Three bosons in a triple well, in one dimension

Three bosons (ħ = m = 1) move in the continuum on the whole line, in the potential v(x) = −5.5 exp(−(x + 2.25)²/0.5625) − 5 exp(−(x + 0.25)²/0.5625) − 5 exp(−(x − 2.25)²/0.5625). They have the Rydberg-dressed repulsion w(r) = 1/[1 + (r/2)⁶]. E is the lowest level, and E′ the second level.

Bounds, including those on v and orbital energies, are rounded outwards (lower ones down, upper ones up). Tabulated gaps come from the printed numbers.

Cutting the line at ±6 with Neumann conditions can only lower E, and v ≥ −0.001 outside. With one, two or three particles out there, their repulsion dropped and the rest bounded as below, the energy is at least −6.932 − 0.001 = −6.933, −3.722 − 2 × 0.001 = −3.724 or −3 × 0.001 = −0.003. So a lower bound for |x| < 6 holds on the whole line, up to −6.933.

Inside the cuts, orbitals 1 to 3 have energies of at least −3.722, −3.276, −3.192. Dropping w gives E ≥ −3 × 3.722 = −11.166.

A preliminary trial state gives E ≤ −9.7. Bazley's inequality w ≥ P[P(w + c)⁻¹P]⁻¹P − c holds for any projection P and shift c > 0. If P keeps the orbital products with energy under the cutoff −9.7 + 3c, all others stay at or above −9.7, and a finite matrix gives the bound. Projected singly, the pairs in the orbitals (1,1,1), even or odd under exchange, would trade means for harmonic means:
pair | number | ⟨w⟩ | 1/⟨1/(w + 0.7)⟩ − 0.7
(1,1) even | 3 | 0.922 | 0.885
First order is about −11.166 + 3 × 0.922 ≈ −8.400. The cutoff −7.6 keeps 15 states and gives −9.714. The best trial state's main configurations in the first eight orbitals have these uncertified weights.
orbitals | energy | in that matrix's lowest state | in the best trial state
(1,1,2) | −2 × 3.722 − 3.276 = −10.720 | 0.5105 | 0.5157
(1,1,3) | −2 × 3.722 − 3.192 = −10.636 | 0.4448 | 0.4552
(1,2,2) | −3.722 − 2 × 3.276 = −10.274 | 0.0136 | 0.0070
(1,3,3) | −3.722 − 2 × 3.192 = −10.106 | 0.0129 | 0.0067
(2,2,2) | −3 × 3.276 = −9.828 | 0.0060 | 0.0045
(1,1,1) | −3 × 3.722 = −11.166 | 0.0040 | 0.0039
(3,3,3) | −3 × 3.192 = −9.576 | 0.0034 | 0.0023
all others | – | 0.0048 | 0.0047

Rayleigh–Ritz with walls at ±6 gives upper bounds, and gaps are relative to w's effect, 1.47.
c | cutoff | Neumann states | lower | upper | gap | time
0.7 | −7.6 | 15 | −9.714 | −9.695 | 1.3% | 30 ms
1.5 | −5.2 | 55 | −9.7022 | −9.6998 | 0.16% | 30 ms
3 | −0.7 | 216 | −9.70051 | −9.70031 | 0.014% | 50 ms
7 | 11.3 | 1164 | −9.7003700 | −9.7003626 | 0.00050% | 0.64 s
At the fixed cutoff −0.7, c = 0.15 gives −9.70173, c = 1.5 gives −9.70065, c = 3 gives −9.70051 and c = 3.3 gives only the omitted states' −0.7 − 3 × 3.3 = −10.6. Altogether −9.7003700 ≤ E ≤ −9.7003626. Even without w, the enclosures of the orbital energies would leave a gap of 2.3×10⁻⁶.

The same method encloses the other states.
state | bound without w (inside the cuts) | main orbitals and weight | lower | upper | minus E
second level | −10.720 | (1,2,2), 66% | −9.291379 | −9.291366 | [0.4089836, 0.4090040]
third level | −10.636 | (1,3,3), 51% | −9.1270966 | −9.1270888 | [0.5732660, 0.5732812]

Other repulsions give:
w | E | E′ − E
0.1/[1 + (r/2)⁶] | [−10.89058, −10.89057] | [0.30417, 0.30420]
0.25/[1 + (r/2)⁶] | [−10.50169, −10.50167] | [0.07998, 0.08001]
0.5/[1 + (r/2)⁶] | [−10.18751, −10.18748] | [0.31597, 0.31605]
1.5/[1 + (r/2)⁶] | [−9.23118, −9.23105] | [0.38450, 0.38480]